An electron on a dipole of charges ±1 at a separation of 2.5 in a magnetic field of 8: finding a lower bound with a short, complete proof

An electron moves around two fixed point charges on the z axis: A, of charge 1, at z = −1.25, and B, of charge −1, at z = 1.25. Its distances are a from A, b from B and ρ from the axis. A magnetic field of strength 8 is parallel to z. In the symmetric gauge, and with spin left out, it adds 8²/8 times the squared distance from the axis. E is the lowest level with angular momentum 0 about the z axis. In atomic units, without the constant Coulomb energy between A and B,
  H = −∇²/2 + V, with V = −1/a + 1/b + 8ρ².
A large variational calculation gives a computed E, which guides the searches but is not used in the proofs. The task is to prove a lower bound without a basis set, and to find an upper bound.

Use the prolate spheroidal coordinates λ = 2(a + b)/5 and μ = 2(a − b)/5, and let p = λ² − μ², so that λ ≥ 1, −1 ≤ μ ≤ 1 and V = 25(1 − μ²)(λ² − 1)/2 + 8μ/(5p). The lowest state is unique and has no nodes, so it is a function of λ and μ. With Δ = ∇²,
  |∇λ|² = 16(λ² − 1)/(25p), |∇μ|² = 16(1 − μ²)/(25p), ∇λ·∇μ = 0, Δλ = 32λ/(25p), Δμ = −32μ/(25p).

The local energy of φ = exp(−S) is
  W = Hφ/φ = V + ΔS/2 − |∇S|²/2.
For any state ψ of this form, integration by parts gives ⟨ψ|H − W|ψ⟩ = ∫|∇ψ − ψ∇φ/φ|²/2 ≥ 0, so E ≥ inf W (Barta's inequality). Here S must be finite inside the region. It may have cusps, but no kink across a surface, which would add a delta function to W. To be checked by hand, the proof must be short, so allow at most 25 terms in the numerator of W minus a constant, as one fraction in λ and μ. Limits are for ε → 0⁺. Proved bounds are rounded outwards.

A beam search adds simple terms to S one at a time, within that limit, with constants sized from the variational calculation. At each step it keeps up to three forms of S, judged by their gap to the computed E and the length of the numerator, and in all it tries about 100. The steps below retrace the start of the winning form, and show in hindsight that all but the last fall short of the final bound. Each new term is compared with others that are picked afterwards, from those that do clearly worse, or from the best few of those that are too long for the search.

Start with S = αλ + βμ, for which
  W = −8α²(λ² − 1)/(25p) − 8β²(1 − μ²)/(25p) + 25(1 − μ²)(λ² − 1)/2 + 16αλ/(25p) + 8(5 − 2β)μ/(25p).
A search over simple configurations finds one that bounds inf W from above.
  At λ = 1/ε + 1, μ = −1 (far away, on the axis, on the side of A), W tends to W₁ = −8α²/25.
So inf W ≤ W₁ = −8α²/25. Whatever the coefficients, that is at most 0.

Some candidates for a term γf, with all the coefficients optimized (computed):
  f | terms in the numerator | best γ | inf W
  ln(0.5 + λ) | 21 | 1.3 | −0.1
  (1 − μ²)(λ² − 1)/λ | 25 | 4.3 | 0.0
  μ/λ² | 17 | 0.24 | −0.2
  λ²(1 − μ²) | 15 | 1.9 | 1.6
  (1 − μ²)(λ² − 1)/(3 + λ)² | 45 | 64 | 0.0
  λ(1 − μ²)(λ² − 1)/(0.5 + λ) | 39 | 3.1 | 2.4
Another candidate within the limit, (1 − μ²)(λ² − 1), does better at this step. But the winning form has f = λ²(1 − μ²), for which Δf = −32(1 − 2λ² − μ²)/(25p), so that S = αλ + βμ + γλ²(1 − μ²) and
  W = 16γ(1 − μ²)(λ² − 1)/(25p) + 25(1 − μ²)(λ² − 1)/2 + 16αλ/(25p) + 8(5 − 2β)μ/(25p) + 16γλ²(1 − μ²)/(25p) + 32γλ²μ²/(25p) − 8(α + 2γλ(1 − μ²))²(λ² − 1)/(25p) − 8(1 − μ²)(β − 2γλ²μ)²/(25p).
A search over simple configurations finds a few that bound inf W from above.
  At λ = 1/ε + 1, μ = 1 (far away, on the axis, on the side of B), W tends to W₁ = 32γ/25 − 8α²/25.
  At λ = 1, μ = −0.5 (between A and B, 0.63 from A), W is W₂ = −8β²/25 − 16βγ/25 − 8γ²/25 + 64α/75 + 32β/75 + 16γ/15 − 16/15.
  At λ = 1.2, μ = 0.5 (0.88 from B), W is W₃ = −352α²/2975 − 6336αγ/14875 − 24β²/119 + 1728βγ/2975 − 59616γ²/74375 + 384α/595 − 32β/119 + 3408γ/2975 + 4567/952.
So inf W ≤ 2W₁/5 + 2W₂/5 + W₃/5 = −2256α²/14875 − 6336αγ/74375 − 2504β²/14875 − 416βγ/2975 − 107216γ²/371875 + 20992α/44625 + 5216β/44625 + 52112γ/44625 + 38041/71400, which is concave. Whatever the coefficients, that is at most 1.91.

Some candidates for a term δf, with all the coefficients optimized (computed):
  f | terms in the numerator | best δ | inf W
  λ² | 15 | no gain (meaning under about 1% of what is left to gain)
  ln(λ) | 17 | 0.94 | 1.66
  μ² | 16 | 2.7 | 2.35
  1/(1.5 + μ) | 39 | 0.72 | 2.09
The winning form has f = μ², for which Δf = 32(1 − 3μ²)/(25p), so that S = αλ + βμ + γλ²(1 − μ²) + δμ².
The winning form has one more term, λμ⁴, which raises inf W to about 2.50 (computed). But no short proof is found beyond this step, so stop here.
This step's optimum has α ≈ 1.29, β ≈ 2.04, γ ≈ 2.27 and δ ≈ 2.69. To leave room to round the coefficients, aim for E ≥ 2.3. No short proof of that is found, nor of E ≥ 2.2, so settle for E ≥ 2. The best bound proved along the way is E ≥ 2.3, with S = 7λ/6 + 2μ + 7λ²(1 − μ²)/3 + 8μ²/3, but its proof is not short enough to check by hand.

Round the coefficients to fractions one at a time, optimizing the rest again. Repeat with larger denominators, and keep the shortest proof found. With S = λ + 3μ/2 + 5λ²(1 − μ²)/2 + 5μ²/2,
  ∂S/∂λ = 1 + 5λ(1 − μ²)
  ∂S/∂μ = 3/2 + 5μ − 5λ²μ
  ΔS = 16(2λ − 3μ + 10λ² − 10μ²)/(25p)
Multiply W − 2 by D = 50(λ² − μ²), which is positive, one part at a time:
  D(V − 2) = 80μ − 725λ² + 725μ² + 625λ⁴ − 625μ⁴ − 625λ⁴μ² + 625λ²μ⁴
  DΔS/2 = 32λ − 48μ + 160λ² − 160μ²
  D|∇S|²/2 = 16(1 + 5λ − 5λμ²)²(λ² − 1) + 4(1 − μ²)(3 + 10μ − 10λ²μ)²
    = 20 − 160λ + 240μ − 384λ² + 364μ² + 160λ³ − 240λ²μ + 160λμ² − 240μ³ + 400λ⁴ − 400μ⁴ − 160λ³μ² + 240λ²μ³ − 400λ⁴μ² + 400λ²μ⁴
  N = D(W − 2) = −20 + 192λ − 208μ − 181λ² + 201μ² − 160λ³ + 240λ²μ − 160λμ² + 240μ³ + 225λ⁴ − 225μ⁴ + 160λ³μ² − 240λ²μ³ − 225λ⁴μ² + 225λ²μ⁴
Put λ = 1 + w and μ = 2v − 1, with 0 ≤ v ≤ 1 and w ≥ 0. Then
  N = 160v + 120w − 96v² − 3200vw + 44w² + 14240v²w + 720vw² − 18240v³w + 4800v²w² + 2960vw³ + 7200v⁴w − 9120v³w² − 2960v²w³ + 900vw⁴ + 3600v⁴w² − 900v²w⁴
Rounding each coefficient down gives N ≥ 4Q, where
  Q = 40v + 30w − 24v² − 800vw + 11w² + 3550v²w + 180vw² − 4575v³w + 1200v²w² + 740vw³ + 1800v⁴w − 2280v³w² − 740v²w³ + 225vw⁴ + 900v⁴w² − 225v²w⁴
    = w(1 − 9v)²(1 − v)²(29 + 11w) + 20v(1 − 4w)²(1 − v²) + 5v(1 − v)²(2 − 3w)² + vw(1 − v)(4v + 33w + 549v² + 25vw + 740w² + 225w³) + w + 16v² + 4v²w + 2vw² + 9v⁴w²
In the final forms, every term is a product of squares and of factors that are nonnegative in the allowed ranges, so W ≥ 2 everywhere, and E ≥ 2.

For an upper bound, try ψ = P exp(−S), with S = αλ and P a polynomial. With the parameters optimized (computed), a constant polynomial gives 4.566. Add up to three more terms, one at a time, for as long as each closes at least 5% of the gap to the computed E and leaves the working short.
For the first of them, 11 candidates are tried. The best, and a few of those that do clearly worse, would give:
  λ²μ²: 4.565
  λμ: 3.750
  λ³: 4.535
Keep λμ.
The other 10 are tried for the next term, and are listed in the same way:
  μ²: 3.565
  μ: 3.733
  λ²μ²: 3.448
Keep λ²μ².
The other nine are tried for the next term, and are listed in the same way:
  λ: 3.399
  (1 − μ²)(λ² − 1): 3.362
  λ³: 3.391
Keep (1 − μ²)(λ² − 1).

Take S = 5λ and P = 2 − 4λμ + 3λ²μ² − (1 − μ²)(λ² − 1). By the variational principle E ≤ ⟨WP² + |∇P|²/2⟩/⟨P²⟩, where ⟨X⟩ is the mean of X with weight exp(−2S). Here
  W = V + ΔS/2 − |∇S|²/2 = 8/p − 25/2 + 16λ/(5p) + 8μ/(5p) − 8λ²/p + 25λ²/2 + 25μ²/2 − 25λ²μ²/2
  P² = 9 − 6λ² − 24λμ − 6μ² + λ⁴ + 8λ³μ + 42λ²μ² + 8λμ³ + μ⁴ − 8λ⁴μ² − 32λ³μ³ − 8λ²μ⁴ + 16λ⁴μ⁴
  |∇P|²/2 = 32(3λ² − 3μ² + λ⁴ − 12λ³μ + 12λμ³ − μ⁴ + 8λ⁴μ² − 8λ²μ⁴)/(25p)
The volume element is proportional to λ² − μ², with μ from −1 to 1 and λ from 1 to ∞. Every integrand is then a polynomial times exp(−kλ), and the integrals Aₙ of λⁿ exp(−kλ) obey Aₙ = A₀ + nAₙ₋₁/k.
With the exact means, ⟨P²⟩ ≈ 13.436 and ⟨WP² + |∇P|²/2⟩ ≈ 45.362, which proves E ≤ 3.377.

Together, 2 ≤ E ≤ 3.377, a window of 1.377. The continuum starts at 4, so the state is bound.